A local average in the lattice gas with at most two particles to a bond on the bilayer square lattice

The infinite bilayer square lattice has sites A and B in each cell (x,y). The bonds are A–A(1,0), A–A(0,1), A–B, B–B(1,0), B–B(0,1) and their translates, where a bare letter means cell 0. Each site holds n = 0 to 2 particles, and cᵢⱼ is 1 if nᵢ + nⱼ > 2 and otherwise 0. The Boltzmann weight has a factor (1 − cᵢⱼ) for each bond. Bound ⟨nᵢ⟩ on site A, averaged over the lattice's symmetries, in any periodic Gibbs state.

Bounds are rounded outwards (lower ones down, upper ones up), and the gaps between them come from the printed numbers.

Averaging over lattice symmetries keeps a state Gibbs. In a Gibbs state any finite set of free sites has Boltzmann probabilities given its boundary (the Dobrushin–Lanford–Ruelle equations), but the boundary's distribution is unknown. So any quantity's average lies between its least and greatest conditional mean, and terms that average to zero by symmetry may be added to it first. The tables give these conditional means, with one boundary state for each distinct row of means, and in each ⟨X⟩ is the wanted average. Boundary states that break an exclusion, or leave the free sites no allowed state, cannot occur and are left out.

Let site 0 = A be free, with the boundary 1 = A(1,0), 2 = A(−1,0), 3 = A(0,1), 4 = A(0,−1), 5 = B. Take X = n₀, Y = (n₁ + n₂ + n₃ + n₄ + n₅)/5, V = n₀² and W = (n₁² + n₂² + n₃² + n₄² + n₅²)/5. By symmetry ⟨X⟩ = ⟨Y⟩ and ⟨V⟩ = ⟨W⟩.
boundary | odds 0:1:2 | X | Y | V | W | X + (15/16)(X − Y) − (15/16)(V − W) | X − (1/3)(X − Y)
00000 | 1:1:1 | 1 | 0 | 5/3 | 0 | 3/8 | 2/3
00001 | 1:1:0 | 1/2 | 1/5 | 1/2 | 1/5 | 0.500 | 0.400
00002 | 1:0:0 | 0 | 2/5 | 0 | 4/5 | 3/8 | 0.133
00011 | 1:1:0 | 1/2 | 2/5 | 1/2 | 2/5 | 0.500 | 0.467
00012 | 1:0:0 | 0 | 3/5 | 0 | 1 | 3/8 | 0.200
00022 | 1:0:0 | 0 | 4/5 | 0 | 8/5 | 0.750 | 0.267
00111 | 1:1:0 | 1/2 | 3/5 | 1/2 | 3/5 | 0.500 | 0.533
00112 | 1:0:0 | 0 | 4/5 | 0 | 6/5 | 3/8 | 0.267
00122 | 1:0:0 | 0 | 1 | 0 | 9/5 | 0.750 | 0.333
00222 | 1:0:0 | 0 | 6/5 | 0 | 12/5 | 1.125 | 0.400
01111 | 1:1:0 | 1/2 | 4/5 | 1/2 | 4/5 | 0.500 | 0.600
01112 | 1:0:0 | 0 | 1 | 0 | 7/5 | 3/8 | 0.333
01122 | 1:0:0 | 0 | 6/5 | 0 | 2 | 0.750 | 0.400
01222 | 1:0:0 | 0 | 7/5 | 0 | 13/5 | 1.125 | 0.467
02222 | 1:0:0 | 0 | 8/5 | 0 | 16/5 | 1.500 | 0.533
11111 | 1:1:0 | 1/2 | 1 | 1/2 | 1 | 0.500 | 2/3
11112 | 1:0:0 | 0 | 6/5 | 0 | 8/5 | 3/8 | 0.400
11122 | 1:0:0 | 0 | 7/5 | 0 | 11/5 | 0.750 | 0.467
11222 | 1:0:0 | 0 | 8/5 | 0 | 14/5 | 1.125 | 0.533
12222 | 1:0:0 | 0 | 9/5 | 0 | 17/5 | 1.500 | 0.600
22222 | 1:0:0 | 0 | 2 | 0 | 4 | 1.875 | 2/3
X + (15/16)(X − Y) − (15/16)(V − W) is least at 00000, 00002 and four other rows, so ⟨X⟩ ≥ 3/8. X − (1/3)(X − Y) is greatest at 00000, 11111 and 22222, so ⟨X⟩ ≤ 2/3.

Using every such identity gives a linear program for the boundary states' probabilities. Each row below adds one set of free sites, which replaces any that it contains. Gaps are relative to |⟨nᵢ⟩|, which is 0.495 at the last row's midpoint.
region added | unknowns | ⟨nᵢ⟩ ≥ | ⟨nᵢ⟩ ≤ | gap | time
each single site | 63 | 0.375 | 0.667 | 59% | 0.02 s
A, B | 127 | 0.414 | 0.577 | 33% | 0.02 s
A, A(0,1) | 709 | 0.477 | 0.512 | 7.1% | 0.5 s

In row 1, the range is [0.000, 1.001] from one region and its own symmetries alone, [0.375, 0.667] with identities between single sites and the same with those between pairs. With an added weight w^(nᵢ) for each site, row 1 gives [0.368, 0.602] at w = 4/5, [0.371, 0.629] at w = 7/8, [0.376, 0.703] at w = 8/7 and [0.376, 0.726] at w = 5/4.